Weighted cluster bounds for the attractive Hubbard model on the dice lattice at n = 5/6

Spin-½ electrons move on an infinite two-dimensional lattice with sites A, B and C in each cell. Each cell's bonds, with the far end's cell offset in brackets, are A–B, B–A(1,0), C–A(1,0), B–A(0,1), C–A(0,1), C–A(1,1). Coordination numbers are 6 for A, and 3 for B and C.

  H = −Σ_bonds t T_ij + Σ_sites U d_i,

with T_ij = Σ_σ (c†_iσ c_jσ + h.c.), n_i = n_i↑ + n_i↓ and d_i = n_i↑ n_i↓. Here t = 1 and U = −1. There are n = 5/6 electrons per site, or 5/2 per cell, and e is the ground-state energy per site. How well do clusters of 2 to 8 sites, and stars, bound e from below?

Bounds are rounded outwards (lower ones down, upper ones up), and levels are rounded down unless marked “about”. Unless stated otherwise, gaps and percentages come from the printed numbers.

Single bonds. Sharing each site's terms equally among its bonds writes H − μ Σ n_i, with μ = −4.5, as a sum of two-site operators h.
  6 per cell (1 = A, 2 = B): h = −T_12 − (1/6) d_1 − (1/3) d_2 + 0.75 n_1 + 1.5 n_2. Its covalent and two ionic singlets form [[2.25, −√2, −√2], [−√2, 4/3, 0], [−√2, 0, 8/3]]. With N = 0 to 4 electrons the lowest levels are 0, 1.125 − 0.125√73 ≥ 0.0569, 0, 25/12 and 4.
A cell has ⟨Σ n_i⟩ = 2.5, so e ≥ [6 × (0) − 4.5 × 2.5]/3 = −3.7500.

Stars. Give each site its own terms, with μ = −0.8, and half of each of its bonds. Its neighbours then enter through a single orbital 2, with hopping ½√(Σt²).
  A: Σt² = 6 × 1², so h = −√1.5 T_12 − d_1 + 0.8 n_1, with lowest levels 0, 0.4 − 0.1√166 ≥ −0.8885, −1.9345, 0.7 − 0.1√151 ≥ −0.5289 and 0.6 for N = 0 to 4.
  B and C: Σt² = 3 × 1², so h = −√0.75 T_12 − d_1 + 0.8 n_1, with lowest levels 0, 0.4 − 0.1√91 ≥ −0.5540, −1.2338, 0.7 − 0.2√19 ≥ −0.1718 and 0.6 for N = 0 to 4.
So e ≥ [−1.9345 + 2 × (−1.2338) − 0.8 × 2.5]/3 ≥ −2.1341.

Upper bounds come from trial states. Uncorrelated sites, filled at random so as to minimize just the on-site terms, have energy −5/12. A BCS state (on-site pair amplitudes up to 0.24) gives e ≤ −1.6969. Separate strips holding 5/6 of the bonds, in matrix-product states of bond dimension 50, give e ≤ −1.5402. A gap is the distance from a lower bound to −1.6969, relative to the energy −5/12 + 1.6969 ≈ 1.2802 gained over the uncorrelated sites.

Anderson's clusters. Averaging a ground state over the lattice's symmetries keeps its energy and gives equivalent terms equal means. The equivalent sites are B ~ C. So if a cluster operator h has the same total coefficient, for each type of term, as one cell of H − μ Σ n_i, then 3e − 2.5μ = ⟨h⟩, which is at least the lowest level λ of h over all sectors of particle number and Sᶻ. Each bound has its own best μ, and a cluster's means refer to a mixture of the lowest states of h with the right density. The table gives the lower bound on e when each total is shared equally, and when the shares are optimized. Sites are named by position, so B10 is site B of cell (1,0).
row | sites | shape | bonds | largest sector | equal weights | optimized | gap | seconds
(a) | B00 C00 A01 | path | 2 | 9 | −3.0434 | −3.0434 | 105% | <0.1
(b) | A00 B00 A01 | path | 2 | 9 | −3.0229 | −3.0229 | 104% | <0.1
(c) | B00 C00 A01 A10 | 4-ring | 4 | 36 | −2.2398 | −2.2398 | 42% | <0.1
(d) | A00 B00 A01 A10 | star | 3 | 36 | −2.5205 | −2.5205 | 64% | <0.1
(e) | B00 C00 A01 B01 A10 | 4-ring, one dangling site | 5 | 100 | −2.4430 | −2.2302 | 42% | 0.2
(f) | A00 B00 C00 A01 A10 | 4-ring, one dangling site | 5 | 100 | −2.4182 | −2.2176 | 41% | 0.2
(g) | B00 C00 A01 B01 A10 A11 | two 4-rings | 7 | 400 | −2.2813 | −2.1971 | 39% | 0.4
(h) | A00 B00 C00 A01 A10 A11 | 4-ring, two dangling sites | 6 | 400 | −2.3548 | −2.2060 | 40% | 0.3
(i) | B00 C00 A01 B01 A10 B10 A11 | three 4-rings | 9 | 1225 | −2.2582 | −2.1883 | 38% | 0.8
(j) | A00 B00 C00 A01 B01 A10 A11 | two 4-rings, one dangling site | 8 | 1225 | −2.3006 | −2.1723 | 37% | 2
(k) | B00 C00 A01 B01 C01 A10 B10 A11 | three 4-rings, one dangling site | 10 | 4900 | −2.2036 | −2.1222 | 33% | 12
(l) | A00 B00 C00 A01 B01 A02 A10 A11 | two 4-rings, two dangling sites | 9 | 4900 | −2.2869 | −2.1571 | 36% | 13
With equal weights (e), (f), (g), (h), (i), (j) and (l) each lose to some smaller cluster. Optimized, (g) with 6 sites beats every equal-weight row. At equal size, optimized (j) beats (i) despite having fewer bonds.

Number the sites as listed, from 1. Row (e) has bonds 13 15 23 25 34. Its optimized weights, at μ = −0.5, round to
  h = −3.01(T_13 + T_23)/2 − 2.93(T_15 + T_25)/2 − 0.06 T_34 − 0.59 d_3 − 0.41 d_5 − 2.05(d_1 + d_2)/2 + 0.05 d_4 + 0.29 n_3 + 0.21 n_5 + 1.02(n_1 + n_2)/2 − 0.02 n_4.
With 0, 1, 2, … electrons the lowest levels are about 0.00, −2.59, −5.39, −5.422, −5.440, −5.442, −5.443, −5.426, −5.39, −2.59, 0.00. The proved minimum gives e ≥ [−5.4432 − 0.5 × 2.5]/3 ≥ −2.2311. A separate certificate, not shown, has less rounded coefficients, and its own minimum over all particle numbers gives −2.2302.

Row (f) has bonds 12 24 25 34 35. Its optimized weights, at μ = −0.59, round to
  h = −0.19 T_12 − 3.03(T_24 + T_25)/2 − 2.78(T_34 + T_35)/2 + 0.09 d_1 − 1.09(d_4 + d_5)/2 − 1.26 d_2 − 0.74 d_3 + 0.04 n_1 + 0.55(n_4 + n_5)/2 + 0.74 n_2 + 0.44 n_3.
The levels are about 0.00, −2.48, −5.167, −5.176, −5.180, −5.184, −5.171, −4.99, −4.81, −2.03, 0.54. The proved minimum gives e ≥ [−5.1839 − 0.59 × 2.5]/3 ≥ −2.2197. A separate certificate with less rounded coefficients gives −2.2176.

Row (g) has bonds 13 15 23 25 26 34 46. Its optimized weights, at μ = −0.62, round to
  h = −1.52(T_13 + T_34)/2 − 1.36(T_15 + T_46)/2 − 1.51 T_23 − 1.61(T_25 + T_26)/2 − 0.66 d_3 − 0.34(d_5 + d_6)/2 − 0.82(d_1 + d_4)/2 − 1.18 d_2 + 0.34 n_3 + 0.28(n_5 + n_6)/2 + 0.54(n_1 + n_4)/2 + 0.7 n_2.
The levels are about 0.00, −1.87, −3.96, −4.46, −5.037, −4.995, −5.044, −4.86, −4.80, −4.10, −3.48, −1.27, 0.72. The proved minimum gives e ≥ [−5.0437 − 0.62 × 2.5]/3 = −2.1979. A separate certificate with less rounded coefficients gives −2.1971.

Row (j) has bonds 12 24 26 34 36 37 45 57. In its certificate, at μ = −0.81, h is the sum over rows of the coefficient times the average of the operators.
operators | equal share | mean at equal shares (uncertified) | optimized coefficient, rounded
T_ij, total −6:
  T_12 | 1/8 | 1.45 | −0.32
  T_24 | 1/8 | 0.92 | −0.9
  T_26 | 1/8 | 0.81 | −0.83
  T_34 | 1/8 | 0.41 | −1.32
  T_36 | 1/8 | 1.44 | −0.76
  T_37 | 1/8 | 1.02 | −0.69
  T_45 | 1/8 | 1.23 | −0.68
  T_57 | 1/8 | 1.13 | −0.5
d_i on A, total −1:
  d_1 | 1/4 | 0.19 | 0.07
  d_4 | 1/4 | 0.16 | −0.7
  d_6 | 1/4 | 0.42 | −0.15
  d_7 | 1/4 | 0.16 | −0.22
d_i on B and C, total −2:
  d_2 | 1/3 | 0.21 | −0.76
  d_3 | 1/3 | 0.17 | −0.97
  d_5 | 1/3 | 0.17 | −0.27
n_i on A, total 0.81:
  n_1 | 1/4 | 0.81 | 0.04
  n_4 | 1/4 | 0.77 | 0.31
  n_6 | 1/4 | 1.27 | 0.37
  n_7 | 1/4 | 0.75 | 0.09
n_i on B and C, total 1.62:
  n_2 | 1/3 | 0.86 | 0.59
  n_3 | 1/3 | 0.77 | 0.68
  n_5 | 1/3 | 0.76 | 0.35
The levels are about 0.00, −1.70, −3.59, −4.00, −4.502, −4.497, −4.491, −4.472, −4.44, −4.07, −3.76, −2.95, −2.21, −0.09, 1.86. The proved minimum gives e ≥ [−4.5022 − 0.81 × 2.5]/3 ≥ −2.1758. A separate certificate with less rounded coefficients gives −2.1723. Equal weights let ⟨T_12⟩ exceed ⟨T_34⟩ by 1.04, and the optimum brings both to about 0.99.

Reweighting (j) gains 0.1283, or 21% of its gap at equal weights. By the unrounded bounds of separate runs, reweighting only T_ij gives 88% of that gain, only n_i gives 31% and only d_i gives 26%. Reweighting all but T_ij gives 32%, all but n_i gives 93% and all but d_i gives 93%.

The gap 0.4754 of (j) splits among the terms of H by the difference of their uncertified means:
term | coefficient per site | mean in the bound | in the best trial state | part of the gap
T_ij | −2 | 0.987 | 0.740 | 0.494
d_i on A | −1/3 | 0.196 | 0.277 | −0.027
d_i on B and C | −2/3 | 0.200 | 0.188 | 0.008

Result: −2.1222 ≤ e ≤ −1.6969, a gap of 33%. The lower bound comes from row (k), by a separate certificate that is not shown.